Is there a gap in a qubit chain with the moves 0010 ↔ 1000 and 0011 ↔ 0110 ↔ 1100?

Each site of an infinite chain has the states |0⟩, |1⟩, and H = Σhᵢ, where hᵢ acts on 4 consecutive sites as P₁ + P₂ + P₃, with orthogonal projectors on
P₁: |0010⟩ − 3|1000⟩
P₂: |0011⟩ − |0110⟩ + |1100⟩
P₃: the span of |1001⟩, |1110⟩, |1111⟩
Bound Δ, the infimum of the positive spectrum over all finite defects and domain walls between zero-energy states.

All bounds are rounded outwards (lower ones down, upper ones up). The percentage width comes from the printed bounds, as does the percentage after “at least”, which is rounded down.

The moves conserve the count N(1). Up to period 3, the repeating patterns on which no term acts are 0 and 01.

Upper bounds. H maps a finite defect in such patterns only to other shapes and positions of it, and any positive level among these is at least Δ (z is the Bloch phase per step, tried at ±1). A search of hundreds of defects for low levels gave these examples:
- …000 1 000… only hops, in steps of 2. On it 10H = 10 − 3z − 3z⁻¹. At z = 1 this is 2/5.
- …0101 1010… reaches more than 1000 shapes. Keeping 3, 10, 40, 200, 1000 of them, always adding the narrowest neighbour (widths up to 3, 6, 8, 10, 13), and minimizing ⟨H²⟩/⟨H⟩, which ignores zero modes, gives Δ ≤ 0.2495, 0.242994, 0.242923, 0.242922, 0.242922.

On 5 sites, h₁+h₂ splits the strings on which it acts into connected classes:
00010 01000 (and 2 more with this spectrum): [[1,−3], [−3,9]]/10, eigenvalues 0, 1
00011 00110 01100 10010 11000: [[10,−10,10,0,0], [−10,20,−20,0,10], [10,−20,20,0,−10], [0,0,0,33,−9], [0,10,−10,−9,37]]/30, characteristic polynomial x(45x⁴ − 180x³ + 232x² − 104x + 9), eigenvalues 0, 0.112, 0.763, 1.24, 1.89
00111 01101 11001: [[1,−1,1], [−1,1,−1], [1,−1,4]]/3, characteristic polynomial x(3x² − 6x + 2), eigenvalues 0, (3 − √3)/3, (3 + √3)/3
01001 (and 3 more with this spectrum): 1
10011 10110 11100: [[4,−1,1], [−1,1,−1], [1,−1,4]]/3, characteristic polynomial (x − 1)(3x² − 6x + 1), eigenvalues (3 − √6)/3, 1, (3 + √6)/3
11110 (and 1 more with this spectrum): 2

On 7 sites, h₁+h₂+h₃+h₄ has these lowest classes:
the 10 strings connected to 0000011: eigenvalues 0.0887, 0.141, 0.661, 0.836, …
0000111 0001101 0011001 0100101 0110001 1001001 1100001: [[10,−10,10,0,0,0,0], [−10,20,−20,0,10,0,0], [10,−20,60,0,−20,0,10], [0,0,0,33,−9,0,0], [0,10,−20,−9,47,0,−10], [0,0,0,0,0,63,−9], [0,0,10,0,−10,−9,37]]/30, eigenvalues 0.101, 0.474, 0.819, 1.11, …
the 11 strings connected to 0001011: eigenvalues 0.0131, 0.272, 0.303, 0.664, …
the 11 strings connected to 0010011: eigenvalues 0.160, 0.232, 0.773, 0.914, …
0010111 0011101 0110101 1000111 1001101 1011001 1100101 1110001: [[3,0,0,−9,0,0,0,0], [0,40,−10,0,0,0,10,0], [0,−10,10,0,0,0,−10,0], [−9,0,0,37,−10,10,0,0], [0,0,0,−10,50,−20,0,10], [0,0,0,10,−20,50,0,−10], [0,10,−10,0,0,0,43,−9], [0,0,0,0,10,−10,−9,67]]/30, characteristic polynomial (x − 1)²(2700x⁶ − 21600x⁵ + 63690x⁴ − 83940x³ + 46050x² − 6640x + 111), eigenvalues 0.0192, 0.186, 1 (×2), 1.12, …

Lower bounds. Let εₘ be the least nonzero level of m consecutive terms with open ends. Terms more than 3 apart commute, so their products are ≥ 0, and ‖h‖ ≤ 1. Squaring the block and adding its translates, as Knabe did, then gives Δ ≥ (mεₘ − 3²)/(m − 3), which no length below makes positive. More flexibly, a semidefinite program makes Σᵢⱼhᵢhⱼ/(m − |i − j|) − γΣhᵢ/m + Y⊗1 − 1⊗Y ≥ 0 on the block, where Y acts on the excited states of m − 1 terms, within each class of strings that they connect. Over all translates Y cancels and only distant products are missing, so H² ≥ γH and Δ ≥ γ.
m | largest matrix | εₘ ≥ | in the class of | unknowns in Y | γ | seconds
4 | 14 | 0.0130 | 0001011 | 128 | 0.0622 | 0.2
5 | 25 | 0.00141 | 00101011 | 441 | 0.24275 | 0.5
6 | 46 | 0.00141 | 000101011 | 1516 | 0.242912 | 2
7 | 81 | 0.000156 | 0010101011 | – | not run | 0.3
8 | 145 | 0.000156 | 00010101011 | – | not run | 0.3
9 | 273 | 0.00001 | 001010101011 | – | not run | 0.6

What mattered at m = 6. Each version of that inequality is limited by a worst block state (uncertified), whose products at distance 0, 1, … add up to about the best γ, in units of its energy. With Y = 0 it has 3, ≈0, 34, 6, 53, 4% of its energy on successive terms, whereas Y forces equal shares.
version | % of its energy in the leading parts of h | products by distance | γ
Y = 0 | P₂: 59, P₁: 27, P₃: 14 | 1.000, −0.420, −0.955, −0.0003, ≈0, ≈0 | none
no products beyond distance 3 | P₂: 68, P₃: 30, P₁: 2 | 1.000, −0.618, −0.232, 0.049 | 0.198
full | P₂: 70, P₃: 30, the rest: <1 | 1.000, −0.769, −0.147, 0.159, 0.0001, 0.0001 | 0.242912

So 0.242912 ≤ Δ ≤ 0.242922, a width of 0.0041% of the upper bound. The level ε₉ ≤ 0.00002, with ≈0, ≈0, <1, ≈0, 2, ≈0, 18, 39, 41% of its energy on successive terms, lies at least 99% below Δ: the ends put it inside the bulk gap.